Low levels of a sum of two powers, bounded by tangent power laws

In the continuum in three dimensions, H = −∇² + V(r) (ħ = 1, mass ½), with V(r) = r³ + √r. A level (n,ℓ) has n radial nodes and angular momentum ℓ. Bound (0,0), (0,1), (1,0), (0,2), (1,1), (0,3), (2,0), (2,1) and (1,3), with errors relative to each level's kinetic energy.

Bounds are rounded outwards (lower ones down, upper ones up). Errors and gaps come from the printed numbers.

Here V′ = 0.5/√r + 3r² is positive, and V″ = 6r − 0.25/r^(3/2). If V is a convex function of h(r), each tangent c + a h lies below V and bounds every level from below, by min–max. Concavity gives upper bounds. Any contact radius t is valid. The tables round the best t, and give the tangent's a and c, the level in the potential a h, and the bound that results. Errors are measured from the middle of the node count's intervals, in the last table.

For h = −1/r, rV″ + 2V′ = 0.75/√r + 12r² is positive, so V is convex in h. Then a = 0.5t^(3/2) + 3t⁴ and c = 1.5√t + 4t³. The Coulomb levels give E ≥ c − 0.25a²/N², with N = n + ℓ + 1. This is best where t³V′ = 0.5t^(5/2) + 3t⁵ equals 2N².
level | N | t | a | c | level of a h | lower | error
(0,0) | 1 | 0.89 | 2.302 | 4.235 | −1.325 | 2.91 | 69%
(0,1) | 2 | 1.19 | 6.665 | 8.377 | −2.776 | 5.60 | 44%
(1,0) | 2 | 1.19 | 6.665 | 8.377 | −2.776 | 5.60 | 86%
(0,2) | 3 | 1.41 | 12.695 | 12.994 | −4.477 | 8.51 | 33%
(1,1) | 3 | 1.41 | 12.695 | 12.994 | −4.477 | 8.51 | 70%
(0,3) | 4 | 1.59 | 20.1763 | 17.970 | −6.361 | 11.60 | 26%
(2,0) | 3 | 1.41 | 12.695 | 12.994 | −4.477 | 8.51 | 91%
(2,1) | 4 | 1.59 | 20.18 | 17.97 | −6.36 | 11.6 | 79%
(1,3) | 5 | 1.74 | 28.65 | 23.05 | −8.21 | 14.8 | 51%

For h = √r, rV″ + V′/2 = 7.5r² is positive, so V is convex in h. Then a = 1 + 6t^(5/2) and c = −5t³. By scaling, E ≥ c + ε a^(4/5), where ε is a node-count bound for −∇² + √r.
level | ε | t | a | c | level of a h | lower | error
(0,0) | 1.8333 | 0.99 | 6.8511 | −4.851 | 8.548 | 3.69 | 33%
(0,1) | 2.3004 | 1.26 | 11.6925 | −10.002 | 16.449 | 6.44 | 22%
(1,0) | 2.5506 | 1.41 | 15.164 | −14.016 | 22.454 | 8.43 | 38%
(0,2) | 2.6575 | 1.47 | 16.7197 | −15.883 | 25.296 | 9.41 | 17%
(1,1) | 2.8543 | 1.58 | 19.828 | −19.722 | 31.140 | 11.41 | 33%
(0,3) | 2.9544 | 1.64 | 21.6662 | −22.055 | 34.602 | 12.54 | 13%
(2,0) | 3.0511 | 1.69 | 23.278 | −24.134 | 37.845 | 13.71 | 39%
(2,1) | 3.2858 | 1.82 | 27.81 | −30.14 | 46.99 | 16.8 | 36%
(1,3) | 3.3575 | 1.86 | 29.31 | −32.17 | 50.08 | 17.9 | 25%

For h = r³, rV″ − 2V′ = −1.25/√r is negative, so V is concave in h. Then a = 1/(6t^(5/2)) + 1 and c = 5√t/6. By scaling, E ≤ c + ε a^(2/5), where ε is a node-count bound for −∇² + r³.
level | ε | t | a | c | level of a h | upper | error
(0,0) | 3.4506 | 1.09 | 1.1344 | 0.8700 | 3.6291 | 4.500 | 4.3%
(0,1) | 6.1919 | 1.33 | 1.0817 | 0.9610 | 6.3895 | 7.351 | 1.7%
(1,0) | 9.5221 | 1.54 | 1.0566 | 1.034 | 9.734 | 10.77 | 2.6%
(0,2) | 9.1491 | 1.52 | 1.05851 | 1.0274 | 9.3596 | 10.387 | 0.87%
(1,1) | 12.759 | 1.71 | 1.0436 | 1.090 | 12.979 | 14.07 | 1.6%
(0,3) | 12.274 | 1.68 | 1.04556 | 1.0801 | 12.4947 | 13.575 | 0.54%
(2,0) | 16.37 | 1.86 | 1.0353 | 1.137 | 16.599 | 17.74 | 1.7%
(2,1) | 19.918 | 1.99 | 1.02983 | 1.176 | 20.154 | 21.33 | 1.3%
(1,3) | 19.536 | 1.97 | 1.030597 | 1.1696 | 19.7729 | 20.943 | 0.78%

A validated node count gives the true levels. They are shown with the gap between the best bounds above, the uncertified kinetic energy and mean radius, and the local power 1 + rV″/V′ there:
level | E between | envelope gap | ⟨T⟩ | ⟨r⟩ | power
(0,0) | 4.4061 and 4.4062 | 37% | 2.17 | 0.943 | 2.60
(0,1) | 7.2874 and 7.2875 | 24% | 3.83 | 1.22 | 2.77
(1,0) | 10.621 and 10.622 | 40% | 5.82 | 1.30 | 2.80
(0,2) | 10.3383 and 10.3384 | 17% | 5.61 | 1.43 | 2.84
(1,1) | 13.945 and 13.946 | 34% | 7.77 | 1.48 | 2.85
(0,3) | 13.5344 and 13.5345 | 14% | 7.49 | 1.60 | 2.88
(2,0) | 17.566 and 17.567 | 41% | 9.94 | 1.56 | 2.87
(2,1) | 21.177 and 21.178 | 37% | 12.1 | 1.70 | 2.89
(1,3) | 20.8506 and 20.8507 | 26% | 11.9 | 1.78 | 2.91

Of the eight steps between these levels in order of energy, the envelopes prove (0,0) < (0,1), (0,1) < (0,2), (1,0) < (0,3) and (2,0) < (1,3). Convexity in −1/r itself (Baumgartner–Grosse–Martin) puts (1,0) above (0,1), (1,1) above (0,2) and (2,0) above (1,1), in fact by 3.3, 3.6 and 3.6.